The monomer–dimer gas on the stacked Lieb lattice with two types of bond

The infinite stacked Lieb lattice has sites A, B and C in each cell (r₁,r₂,r₃). With a bare letter meaning cell 0, the bonds of type 1 are the translates of A–A(0,0,1), A–B, A–B(−1,0,0), A–C and A–C(0,−1,0); those of type 2 are the translates of B–B(0,0,1) and C–C(0,0,1). Dimers cover bonds, no two sharing a site, with activity 3z on type 1 and z on type 2, where z = 2. Bound the pressure p = lim (ln Z)/N per site.

Bounds are rounded outwards (lower ones down, upper ones up), and the gaps between them come from the printed numbers.

By Heilmann–Lieb the matching polynomial's roots are real, with squares x ≤ 4×15 = 60, as a path continues along bonds of total weight at most 15. So p is the mean of g(x) = ½ ln(1 + 2x), whose derivatives alternate in sign. By Godsil, ⟨xᵏ⟩ counts closed walks of length 2k on the tree of self-avoiding paths, each outward step weighted by its activity over z.

From A, the paths of 1, 2, … steps weigh 18, 150, 1338, 12894, 116034, and the closed walks of 2, 4, … steps 18, 18² + 2×3×15 + 4×3×5 = 474, 18³ + 2×18×150 + 2×3×15² + 4×3×5² + 1338 = 14220, then 456594 and 15287844.
From B or C, the paths of 1, 2, … steps weigh 8, 104, 1004, 8564, 81464, and the closed walks of 2, 4, … steps 8, 8² + 2×3×15 + 2×7 = 168, 8³ + 2×8×104 + 2×3×15² + 2×7² + 1004 = 4628, then 142876 and 4686300.
With four rings of 4 bonds per cell, of total weight 108, the mean first departs from that on the tree of all non-reversing paths at k = 4: 743210/3 − 8×108/3 = 742346/3.

For k = 0, 1, …, the moments mₖ = ⟨xᵏ⟩ begin 1, 34/3, 270, 23476/3, 742346/3, 8220148, 281953660, 9893022008. The means of (60 − x)xᵏ begin 146/3, 410, 25124/3, 666214/3, 6626772, 211255220.

A Gauss, Radau or Lobatto rule replaces the spectrum by a few weighted nodes with the same moments up to order K, fixing none, one or both ends of x's range as nodes. The others are the roots of a polynomial that is orthogonal under the weight which vanishes at those ends. The rule integrates a Hermite interpolant of g, whose remainder has one sign, so rules with a node at 0 give lower bounds and the others upper bounds.
K = 1: Lobatto gives (73/90) g(0) + (17/90) g(60), so p ≥ 0.452.
   Gauss gives g(34/3), so p ≤ 1.583.
K = 2: Radau gives (637/1215) g(0) + (578/1215) g(405/17), so p ≥ 0.923.
   Radau gives 0.9436 g(615/73) + 0.05640 g(60) ≈ 1.360 + 0.135, so p ≤ 1.495.
K = 3: Lobatto gives 0.4766 g(0) + 0.5072 g(20.43) + 0.01622 g(60) ≈ 0 + 0.9470 + 0.0389, so p ≥ 0.985.
   Gauss, from the roots of 637x² − 21444x + 71042, gives 0.7098 g(3.725) + 0.29024 g(29.939) ≈ 0.7574 + 0.5963, so p ≤ 1.354.
K = 4: Radau, from the roots of 35521x² − 1556051x + 12544421, gives 0.35871 g(0) + 0.44120 g(10.652) + 0.20009 g(33.155) ≈ 0 + 0.685 + 0.421, so p ≥ 1.106.
   Radau, from the roots of 538801x² − 16591181x + 47056961, gives 0.67204 g(3.161) + 0.32342 g(27.63) + 0.0045395 g(60) ≈ 0.669 + 0.652 + 0.011, so p ≤ 1.332.

Gaps are relative to the last row's midpoint, p ≈ 1.22, and K = 9 is skipped.
K | p ≥ | p ≤ | gap/p
5 | 1.125 | 1.283 | 13%
6 | 1.167 | 1.274 | 8.8%
7 | 1.175 | 1.252 | 6.3%
8 | 1.194 | 1.248 | 4.4%
10 | 1.207 | 1.236 | 2.4%
These rules and 10 exact moments took 0.4 s. The Mayer series begins 34/3 − 270 + 93904/9 − 1484692/3 ≈ −484722, with growing terms. Over a range of z, K = 8 gives:
z | p ≥ | p ≤
1/2 | 0.7202 | 0.7270
1 | 0.948 | 0.971
2 | 1.194 | 1.248
4 | 1.452 | 1.552
8 | 1.716 | 1.875
20 | 2.069 | 2.317

The covered share of the sites is ρ = ⟨zx/(1 + zx)⟩. Its derivatives in x alternate too, and the rules without the top node are Padé approximants. These are the first few.
ρ ≤ 34z/(3 + 34z) ≤ 0.9578
ρ ≥ 578z/(51 + 1215z) ≥ 0.4659
ρ ≤ (21658z + 213126z²)/(1911 + 64332z + 213126z²) ≤ 0.9113
ρ ≥ (1207714z + 24133724z²)/(106563 + 4668153z + 37633263z²) ≥ 0.6185
K = 10 gives 0.754 ≤ ρ ≤ 0.826. The Bethe approximation, which ignores rings, gives p ≈ 1.2195, and that is not excluded by the bounds.